Lowest level of a quantum-well structure with 450 meV barriers

In this cross-section the outer rectangles reach to infinity. The inner columns are 6, 6 and 5 nm wide, and the inner rows, from the top, 8, 3 and 5 nm high.

  1    2   [3]   4    5
  6   [7]  [8]  [9]  10
[11] [12] [13] [14] [15]
 16   17  [18] [19]  20
 21   22   23   24   25

Brackets mark the well material, with V = 0 and effective mass m = 0.025. Elsewhere V = 450 meV and m = 0.067. Bound the lowest level E of −∇·c∇ + V in the plane, where c = (38.1/m) meV·nm², and its binding energy below the continuum of the quantum wells. Then bound the probabilities of some well-occupied rectangles.

Bounds, including those on the binding energy and probabilities, are rounded outwards (lower ones down, upper ones up). Gaps, binding energies and the probabilities' ranges come from the printed bounds.

In meV and nm, c = 1524 in the well and 568.7 outside. Motion along any one column or row costs at least that line's one-dimensional lowest level ε.

line | well widths | ε ≥
column 1, 6, 11, 16, 21 | 3 nm | 216.4
column 2, 7, 12, 17, 22 | 11 nm | 53.4
column 3, 8, 13, 18, 23 | unbounded | 0
column 4, 9, 14, 19, 24 | 16 nm | 31.4
column 5, 10, 15, 20, 25 | 3 nm | 216.4
row 1, 2, 3, 4, 5 | 6 nm | 112.2
row 6, 7, 8, 9, 10 | 17 nm | 28.7
row 11, 12, 13, 14, 15 | unbounded | 0
row 16, 17, 18, 19, 20 | 11 nm | 53.4
row 21, 22, 23, 24, 25 | no well | 450

The outermost lines put the continuum's edge between 112.271 and 112.272. With ε as the potential along the other axis, and the smaller c throughout, the adiabatic bound is E ≥ 29.6 by columns and 38.3 by rows. Hard walls around a 17×11 nm rectangle give E ≤ 1524×410π²/34969 ≤ 176.4, too high to show binding.

Hersch's method gives each shared border its own number p, and adds p∫ψ² over that border to the energy on one side and −p∫ψ² on the other, which changes nothing in total. Each rectangle then separates into intervals with these Robin coefficients at their ends (c∂ψ/∂n + pψ = 0), and E is at least the lowest rectangle's level. The table gives each interval's two coefficients and its ground state, with rounded constants and coordinates measured within the rectangle, and adds up the exact levels, each rounded down.

rectangle | x ends: ground state | y ends: ground state | level ≥
1 | (open, −210): exp(0.369x) | (−420, open): exp(−0.739y) | 450 − 77.6 − 310.3 = 62.1
2 | (210, −330): cosh(0.581x + 0.75) | (−330, open): exp(−0.580y) | 450 − 191.7 − 191.6 = 66.7
3 | (330, 340): cos(0.244x − 0.73) | (−220, open): exp(−0.144y) | 90.9 − 31.8 = 59.1
4 | (−340, 330): cosh(0.598(5−x) + 2.1) | (−320, open): exp(−0.563y) | 450 − 203.4 − 180.1 = 66.5
5 | (−330, open): exp(−0.580x) | (−330, open): exp(−0.580y) | 450 − 191.6 − 191.6 = 66.8
6 | (open, −460): exp(0.809x) | (−90, 420): sinh(0.135(8−y) + 0.18) | 450 − 372.2 − 10.4 = 67.4
7 | (460, −100): sin(0.115x + 0.36) | (90, 330): cos(0.161y − 0.35) | 20.0 + 39.3 = 59.3
8 | (100, 100): cos(0.143x − 0.43) | (50, 220): cos(0.133y − 0.24) | 31.2 + 27.0 = 58.2
9 | (−100, 440): sin(0.136(5−x) + 0.44) | (30, 320): cos(0.140y − 0.14) | 28.2 + 29.9 = 58.1
10 | (−440, open): exp(−0.774x) | (−160, 330): sinh(0.279(8−y) + 0.52) | 450 − 340.5 − 44.3 = 65.2
11 | (open, −380): exp(0.249x) | (470, 90): cos(0.318y − 0.77) | −94.8 + 154.0 = 59.2
12 | (380, −150): sin(0.0217x + 0.087) | (360, −90): cos(0.195y − 0.88) | 0.7 + 58.1 = 58.8
13 | (150, 60): cos(0.144x − 0.60) | (150, −50): cos(0.132y − 0.64) | 31.6 + 26.6 = 58.2
14 | (−60, 340): sin(0.146(5−x) + 0.58) | (120, −30): cos(0.131y − 0.54) | 32.3 + 26.0 = 58.3
15 | (−340, open): exp(−0.223x) | (280, 160): cos(0.297y − 0.55) | −75.9 + 134.8 = 58.9
16 | (open, −20): exp(0.0352x) | (470, −470): exp(0.827y) | 450 − 0.8 − 388.5 = 60.7
17 | (20, −300): cosh(0.529x + 0.067) | (180, −360): cosh(0.634y + 0.55) | 450 − 159.3 − 228.5 = 62.2
18 | (300, 60): cos(0.177x − 0.84) | (490, −150): sin(0.0970y + 0.29) | 47.4 + 14.3 = 61.7
19 | (−60, 370): sin(0.152(5−x) + 0.56) | (480, −120): sin(0.126y + 0.38) | 35.0 + 24.3 = 59.3
20 | (−370, open): exp(−0.651x) | (210, −280): cosh(0.493y + 0.97) | 450 − 240.8 − 138.5 = 70.7
21 | (open, −40): exp(0.0703x) | (open, −470): exp(0.827y) | 450 − 2.9 − 388.5 = 58.6
22 | (40, −430): cosh(0.756x + 0.093) | (open, −180): exp(0.317y) | 450 − 325.3 − 57.0 = 67.7
23 | (430, 20): sin(0.236x + 0.30) | (open, −490): exp(0.862y) | 450 + 31.6 − 422.3 = 59.3
24 | (−20, 420): sin(0.224(5−x) + 0.29) | (open, −480): exp(0.844y) | 450 + 28.5 − 405.2 = 73.3
25 | (−420, open): exp(−0.739x) | (open, −210): exp(0.369y) | 450 − 310.3 − 77.6 = 62.1

Hence E ≥ 58.1, set by rectangle 9. Subdividing tightens this. Each row below uses the optimal p on its grid for the lower bound, and Rayleigh–Ritz with piecewise biquadratic functions for the upper one. Those end in exponential tails.

parts per inner side | per open side | numbers p | lower | upper | gap/binding | time
1 | 1 | 40 | 59.16 | 68.42 | 18% | 10 ms
2 | 2 | 180 | 61.25 | 62.49 | 2.5% | 30 ms
4 | 4 | 760 | 61.80 | 62.12 | 0.64% | 90 ms
8 | 8 | 3120 | 61.991 | 62.075 | 0.17% | 0.4 s
16 | 17 | 13284 | 62.047 | 62.071 | 0.048% | 2.8 s

It binds by 50.200 to 50.225 meV (the table divides by the first), where the adiabatic bound allows 74.0 and the certificate 54.2.

Add a potential ±v where the ground state has probability P. As a trial state it gives E(±v) ≤ E ± vP, so with E ≤ 62.071, Hersch's lower bounds on E(+v) and E(−v) confine P.

place | v | E(+v) ≥ | E(−v) ≥ | proved range of P | best trial state
8 | 5 | 63.467 | 60.480 | 27.9% to 31.9% | 29.9%
7 | 5 | 62.658 | 61.290 | 11.7% to 15.7% | 13.7%
9 | 5 | 62.647 | 61.310 | 11.5% to 15.3% | 13.4%
13 | 5 | 62.529 | 61.442 | 9.1% to 12.6% | 10.9%
the barrier | 5 | 62.187 | 61.792 | 2.3% to 5.6% | 4.0%